A sum of squares for spinless fermions on a wheel with five spokes

The c are fermion operators, and n = c†c. There are N particles. Enclose the lowest eigenvalue E₀ of
  (a) H = n₁n₂ + n₁n₅ + n₁n₆ + n₂n₃ + n₂n₆ + n₃n₄ + n₃n₆ + n₄n₅ + n₄n₆ + n₅n₆ − (c†₁c₂ + c†₁c₅ + c†₁c₆ + c†₂c₃ + c†₂c₆ + c†₃c₄ + c†₃c₆ + c†₄c₅ + c†₄c₆ + c†₅c₆ + h.c.); N = 2
  (b) H = 2n₁n₂ + 2n₁n₅ + 2n₁n₆ + 2n₂n₃ + 2n₂n₆ + 2n₃n₄ + 2n₃n₆ + 2n₄n₅ + 2n₄n₆ + 2n₅n₆ − (c†₁c₂ + c†₁c₅ + c†₁c₆ + c†₂c₃ + c†₂c₆ + c†₃c₄ + c†₃c₆ + c†₄c₅ + c†₄c₆ + c†₅c₆ + h.c.); N = 2

Bounds are rounded outwards (lower ones down, upper ones up). Unless stated otherwise, percentages come from the rounded numbers as printed.

(a) The aim is to write the energy as a constant plus squares A†A, whose means cannot be negative. H is unchanged by complex conjugation and the site permutations (1 2 3 4 5) and (1 2)(3 5). Average the ground state over the group that these generate, and write ≃ between operators that then have equal means. Then H ≃ −10c†₁c₂ − 10c†₁c₆ + 5n₁n₂ + 5n₁n₆. Take
  A₁ = 6c₁ − 8c₂ − 7c₅ + 6c₆ − 2n₅c₁ + 4n₅c₆
    A₁†A₁ = 36n₁ + 64n₂ + 49n₅ + 36n₆ − 20n₁n₅ + 64n₅n₆ − (48c†₁c₂ + 42c†₁c₅ − 36c†₁c₆ − 56c†₂c₅ + 48c†₂c₆ + 42c†₅c₆ − 16n₅c†₁c₂ − 4n₅c†₁c₆ + 32n₅c†₂c₆ + h.c.) ≃ 149n₁ + 36n₆ − 180c†₁c₂ + 112c†₁c₃ − 108c†₁c₆ − 20n₁n₂ + 64n₁n₆ + 32n₁c†₂c₃ + 8n₁c†₂c₆ − 64n₁c†₃c₆
  A₂ = 2c†₁ + 3c†₂ + 4c†₃ + 4c†₄ + 4c†₅ + 6c†₆ − 2n₁c†₆ − 2n₂c†₆
    A₂†A₂ = 97 − 24n₁ − 29n₂ − 16n₃ − 16n₄ − 16n₅ − 36n₆ + 8n₁n₂ + 20n₁n₆ + 20n₂n₆ − 8n₁n₂n₆ − (6c†₁c₂ + 8c†₁c₃ + 8c†₁c₄ + 8c†₁c₅ + 8c†₁c₆ + 12c†₂c₃ + 12c†₂c₄ + 12c†₂c₅ + 12c†₂c₆ + 16c†₃c₄ + 16c†₃c₅ + 24c†₃c₆ + 16c†₄c₅ + 24c†₄c₆ + 24c†₅c₆ − 6n₁c†₂c₆ − 8n₁c†₃c₆ − 8n₁c†₄c₆ − 8n₁c†₅c₆ − 4n₂c†₁c₆ − 8n₂c†₃c₆ − 8n₂c†₄c₆ − 8n₂c†₅c₆ + h.c.) ≃ 97 − 101n₁ − 36n₆ − 116c†₁c₂ − 112c†₁c₃ − 184c†₁c₆ + 8n₁n₂ + 40n₁n₆ + 52n₁c†₂c₆ + 64n₁c†₃c₆ − 8n₁n₂n₆
  A₃ = 1 − c†₂c₁ − 2c†₃c₆ + 8n₂n₃
    A₃†A₃ = 1 + n₁ + 4n₆ − n₁n₂ + 80n₂n₃ − 4n₃n₆ − (c†₁c₂ + 2c†₃c₆ + 16n₂c†₃c₆ + 8n₃c†₁c₂ − 2c†₁c†₃c₆c₂ + h.c.) ≃ 1 + n₁ + 4n₆ − 2c†₁c₂ − 4c†₁c₆ + 79n₁n₂ − 4n₁n₆ − 16n₁c†₂c₃ − 32n₁c†₂c₆
  (Σn − 2) ≃ −2 + 5n₁ + n₆, whose mean is 0
Let W = A₁†A₁ + A₂†A₂ + 2A₃†A₃ − 10(Σn − 2), and compare it with the energy term by term:
operator | coefficient in W | in 30H
c†₁c₂ | −180 − 116 + 2·(−2) = −300 | −300
c†₁c₆ | −108 − 184 + 2·(−4) = −300 | −300
n₁n₂ | −20 + 8 + 2·79 = 146 | 150
n₁n₆ | 64 + 40 + 2·(−4) = 96 | 150
n₁ | 149 − 101 + 2 − 10·5 = 0 | 0
n₁c†₂c₆ | 8 + 52 + 2·(−32) = −4 | 0
c†₁c₃ | 112 − 112 = 0 | 0
n₁c†₂c₃ | 32 + 2·(−16) = 0 | 0
n₁c†₃c₆ | −64 + 64 = 0 | 0
n₆ | 36 − 36 + 2·4 − 10 = −2 | 0
n₁n₂n₆ | −8 | 0
1 | 97 + 2 − 10·(−2) = 119 | 0
So 30H ≃ W − 119 + 2n₆ + 4n₁n₂ + 54n₁n₆ + 4n₁c†₂c₆ + 8n₁n₂n₆. As ⟨W⟩ ≥ 0 and products of n's have means in [0, 1] and the other terms in [−½, ½], E₀ ≥ (−119 − 2)/30 = −121/30 ≥ −4.0334.

For an upper bound, take the state (unnormalized; a ket lists its sites' occupations, and its own creation operators stand in the order of those sites):
  2|110000⟩ + 6|101000⟩ + 7|100100⟩ + 3|100010⟩ + 4|100001⟩ + 4|011000⟩ + 5|010100⟩ + 2|010001⟩ − 3|001010⟩ − 3|001001⟩ − 3|000110⟩ − 4|000101⟩ on sites 1, 2, 3, 4, 5 and 6, with ⟨c†₁c₂⟩ = 67/202, ⟨c†₁c₅⟩ = 39/202, ⟨c†₁c₆⟩ = 21/101, ⟨c†₂c₃⟩ = 3/101, ⟨c†₂c₆⟩ = 20/101, ⟨c†₃c₄⟩ = 83/202, ⟨c†₃c₆⟩ = 16/101, ⟨c†₄c₅⟩ = 21/202, ⟨c†₄c₆⟩ = 19/101, ⟨c†₅c₆⟩ = 33/202, ⟨n₁n₂⟩ = ⟨n₂n₆⟩ = 2/101, ⟨n₁n₅⟩ = ⟨n₃n₆⟩ = ⟨n₄n₅⟩ = 9/202, ⟨n₁n₆⟩ = ⟨n₂n₃⟩ = ⟨n₄n₆⟩ = 8/101, ⟨n₃n₄⟩ = ⟨n₅n₆⟩ = 0
This gives −2·(67/202) − 2·(39/202) − 2·(21/101) − 2·(3/101) − 2·(20/101) − 2·(83/202) − 2·(16/101) − 2·(21/202) − 2·(19/101) − 2·(33/202) = −401/101 from the hopping and 2·(2/101) + 3·(9/202) + 3·(8/101) = 83/202 from the interaction. So ⟨H⟩ = −719/202 ≤ −3.5594.

Hence −4.0334 ≤ E₀ ≤ −3.5594, a gap of 12% of the energy that the trial state gains by hopping (3.970). Numerically (uncertified) E₀ ≈ −3.6264, so the lower bound has 86% of the slack. Of the unrounded lower bound's slack in the ground state, in shares rounded to add up, the squares in turn hold 7%, 19%, 31%, and the leftover terms 43%.

(b) Average as before. Then H ≃ −10c†₁c₂ − 10c†₁c₆ + 10n₁n₂ + 10n₁n₆. Take
  A₁ = 2c₁ − 2c₂ + c₃ − c₅
    A₁†A₁ = 4n₁ + 4n₂ + n₃ + n₅ − (4c†₁c₂ − 2c†₁c₃ + 2c†₁c₅ + 2c†₂c₃ − 2c†₂c₅ + c†₃c₅ + h.c.) ≃ 10n₁ − 16c†₁c₂ + 6c†₁c₃
  A₂ = 3c†₁ + 4c†₂ + 4c†₃ + 5c†₄ + 3c†₅ + 8c†₆ − 3n₁c†₆ − 8n₂c†₆ − 4n₆c†₂ + 2n₆c†₅
    A₂†A₂ = 139 − 48n₁ − 80n₂ − 16n₃ − 25n₄ − 9n₅ − 64n₆ + 48n₁n₂ + 39n₁n₆ + 80n₂n₆ − 16n₅n₆ − 48n₁n₂n₆ − (12c†₁c₂ + 12c†₁c₃ + 15c†₁c₄ + 9c†₁c₅ + 15c†₁c₆ + 16c†₂c₃ + 20c†₂c₄ + 12c†₂c₅ + 20c†₃c₄ + 12c†₃c₅ + 32c†₃c₆ + 15c†₄c₅ + 40c†₄c₆ + 40c†₅c₆ − 12n₁c†₃c₆ − 15n₁c†₄c₆ − 15n₁c†₅c₆ − 24n₂c†₁c₆ − 32n₂c†₃c₆ − 40n₂c†₄c₆ − 40n₂c†₅c₆ − 12n₆c†₁c₂ + 6n₆c†₁c₅ − 16n₆c†₂c₃ − 20n₆c†₂c₄ − 12n₆c†₂c₅ + 8n₆c†₃c₅ + 10n₆c†₄c₅ + h.c.) ≃ 139 − 178n₁ − 64n₆ − 144c†₁c₂ − 142c†₁c₃ − 254c†₁c₆ + 48n₁n₂ + 103n₁n₆ + 142n₁c†₂c₆ + 214n₁c†₃c₆ + 24n₆c†₁c₂ + 48n₆c†₁c₃ − 48n₁n₂n₆
  A₃ = 4n₆ + 2c†₄c₆ + 2c†₅c₆ − 2c†₆c₂ − 4c†₆c₅ − 5n₁n₅ + 2n₂n₆ + 7n₃n₆
    A₃†A₃ = 4n₂ + 16n₅ + 24n₆ + 25n₁n₅ + 16n₂n₆ + 105n₃n₆ − 4n₄n₆ − 20n₅n₆ − 40n₁n₅n₆ + 28n₂n₃n₆ − 20n₁n₂n₅n₆ − 70n₁n₃n₅n₆ + (8c†₂c₅ − 8c†₂c₆ − 16c†₅c₆ − 10n₁c†₅c₆ − 8n₂c†₅c₆ − 14n₃c†₂c₆ − 28n₃c†₅c₆ − 8n₆c†₂c₅ − 4n₆c†₄c₅ + 10n₁n₅c†₂c₆ − 10n₁n₅c†₄c₆ + h.c.) ≃ 20n₁ + 24n₆ + 16c†₁c₃ − 48c†₁c₆ + 25n₁n₂ + 97n₁n₆ − 48n₁c†₂c₆ − 72n₁c†₃c₆ − 8n₆c†₁c₂ − 16n₆c†₁c₃ − 12n₁n₂n₆ − 20n₁n₂n₃n₆ − 70n₁n₂n₄n₆
  (Σn − 2) ≃ −2 + 5n₁ + n₆, whose mean is 0
Let W = 16A₁†A₁ + A₂†A₂ + 3A₃†A₃ − 8(Σn − 2):
operator | in W | in 40H
c†₁c₂ | 16·(−16) − 144 = −400 | −400
c†₁c₆ | −254 + 3·(−48) = −398 | −400
n₁n₂ | 48 + 3·25 = 123 | 400
n₁n₆ | 103 + 3·97 = 394 | 400
n₁ | 16·10 − 178 + 3·20 − 8·5 = 2 | 0
c†₁c₃ | 16·6 − 142 + 3·16 = 2 | 0
n₆c†₁c₂ | 24 + 3·(−8) = 0 | 0
n₁c†₂c₆ | 142 + 3·(−48) = −2 | 0
n₁c†₃c₆ | 214 + 3·(−72) = −2 | 0
n₆c†₁c₃ | 48 + 3·(−16) = 0 | 0
n₆ | −64 + 3·24 − 8 = 0 | 0
n₁n₂n₆ | −48 + 3·(−12) = −84 | 0
n₁n₂n₃n₆ | 3·(−20) = −60 | 0
n₁n₂n₄n₆ | 3·(−70) = −210 | 0
1 | 139 − 8·(−2) = 155 | 0
So 40H ≃ W − 155 − 2n₁ − 2c†₁c₃ − 2c†₁c₆ + 277n₁n₂ + 6n₁n₆ + 2n₁c†₂c₆ + 2n₁c†₃c₆ + 84n₁n₂n₆ + 60n₁n₂n₃n₆ + 210n₁n₂n₄n₆. Thus E₀ ≥ (−155 − 2 − 1 − 1 − 1 − 1)/40 = −4.025.

For an upper bound, take the state:
  |110000⟩ + 4|101000⟩ + 4|100100⟩ + |100010⟩ + 2|100001⟩ + 2|011000⟩ + 3|010100⟩ + |010001⟩ − 2|001010⟩ − 2|001001⟩ − 2|000110⟩ − 2|000101⟩ on sites 1, 2, 3, 4, 5 and 6, with ⟨c†₁c₂⟩ = 11/34, ⟨c†₁c₅⟩ = 4/17, ⟨c†₁c₆⟩ = 15/68, ⟨c†₂c₃⟩ = 1/34, ⟨c†₂c₆⟩ = 3/17, ⟨c†₃c₄⟩ = 15/34, ⟨c†₃c₆⟩ = ⟨c†₅c₆⟩ = 5/34, ⟨c†₄c₅⟩ = ⟨n₁n₆⟩ = ⟨n₂n₃⟩ = ⟨n₃n₆⟩ = ⟨n₄n₅⟩ = ⟨n₄n₆⟩ = 1/17, ⟨c†₄c₆⟩ = 11/68, ⟨n₁n₂⟩ = ⟨n₁n₅⟩ = ⟨n₂n₆⟩ = 1/68, ⟨n₃n₄⟩ = ⟨n₅n₆⟩ = 0
This gives −2·(11/34) − 2·(4/17) − 2·(15/68) − 2·(1/34) − 2·(3/17) − 2·(15/34) − 4·(5/34) − 2·(1/17) − 2·(11/68) = −66/17 from the hopping and 6·(1/68) + 10·(1/17) = 23/34 from the interaction. So ⟨H⟩ = −109/34 ≤ −3.2058.

Hence −4.025 ≤ E₀ ≤ −3.2058, a gap of 21% of the energy that the trial state gains by hopping (3.882). Numerically E₀ ≈ −3.2780, so the lower bound has 91% of the slack. The squares hold 7%, 29%, 23%, and the leftover terms 41%.